The best order of 4 unequal ions in a linear harmonic trap

4 classical particles move on the x axis: 1 of kind A (charge q = 1, trap energy 1.5x²), 1 of kind B (charge q = 2, trap energy 1.5x²) and 2 of kind C (charge q = 4, trap energy 0.5x²). A pair at distance r adds qq′/r. Find the order in the ground state, and enclose its energy E₀.

Bounds, including the cost of other orders, are rounded outwards (lower ones down, upper ones up), and the closest rival's energy down and its slack up. Percentages come from the printed bounds.

Clusters first. Write each trap energy as kx²/2. The k total 8, so Lagrange's identity bounds the trap energy below by Σ_pairs kk′r²/16, and each pair can be minimized alone.
pair | number | energy | best r | minimum
AB | 1 | (9/16)r² + 2/r | 1.211 | 2.4764
AC | 2 | (3/16)r² + 4/r | 2.201 | 2.7257
BC | 2 | (3/16)r² + 8/r | 2.773 | 4.3267
CC | 1 | (1/16)r² + 16/r | 5.04 | 4.7622
So E₀ ≥ 21.34. The sum of a triple's three such pair energies has the minimum (certified as below) BAC 9.628 (×2), CAC 10.260 (×1), CBC 13.444 (×1). Each pair lies in 2 triples, and dividing the total by 2 gives E₀ ≥ 21.48.

In a fixed order each pair energy is convex in x′ − x, so it lies above its tangent at trial positions, a constant force qq′/r². The particles then decouple. With G the net force on one from the others, minimizing kx²/2 − Gx gives E ≥ E_trial − Σ (kx − G)²/(2k) for that whole order. Take CABC at −2.5, −0.5, 0.5, 2.7. For each later particle, a row gives the distance, the pair energy and the force on that particle.
C₁ | 2, 2, 1 | 3, 2.667, 0.889 | 5.2, 3.077, 0.592
A₂ | 1, 2, 2 | 3.2, 1.25, 0.391
B₃ | 2.2, 3.636, 1.653
particle | G | kx | slack
C₁ | −2.481 | −2.5 | 0.000181
A₂ | −1.391 | −1.5 | 0.00198
B₃ | 1.236 | 1.5 | 0.0116
C₄ | 2.636 | 2.7 | 0.00205
The rows' pair energies sum to 7.744 + 3.25 + 3.636, and the trap adds 7.520. The minimum for CABC is therefore in [22.134, 22.150].

trial for CABC | lower | upper | gap/E₀
equal spacing 1.7 from −2.55, matched to the equilibrium | 18.8 | 23.6 | 22%
equilibrium rounded to 0.1 | 22.134 | 22.150 | 0.072%
equilibrium rounded to 0.01 | 22.143757 | 22.143830 | 0.00033%
equilibrium rounded to 0.001 | 22.1438052 | 22.1438063 | 5.0×10⁻⁶%
Measured from the final upper bound, the cluster bounds leave 3.6% and 3.0%.

The closest rival, BACC, taken at −1.3, −0.2, 1.1, 3.5, has the unbalanced forces 0.511, −0.406, −0.122, −0.083, so it can't go below its energy less its slack, 26.967 − 0.082 = 26.885. Certifying all 6 orders (up to reflection) at their equilibria, in interval arithmetic, took under 0.01 s.
rank | order | spacings | E, at least
1 | CABC | 2.00, 0.97, 2.20 | 22.1438057
2 | BACC | 1.02, 1.30, 2.39 | 26.94
3 | ABCC | 0.85, 1.55, 2.37 | 28.24
4 | BCAC | 1.36, 1.14, 2.06 | 28.32
5 | ACBC | 0.96, 1.46, 2.21 | 28.95
6 | ACCB | 0.89, 1.76, 1.26 | 36.87
The first equilibrium's energy is at most 22.1438058. So 22.1438057 ≤ E₀ ≤ 22.1438058, and the ground state is CABC. Any inequivalent order costs at least 4.7 more, about 21% of E₀.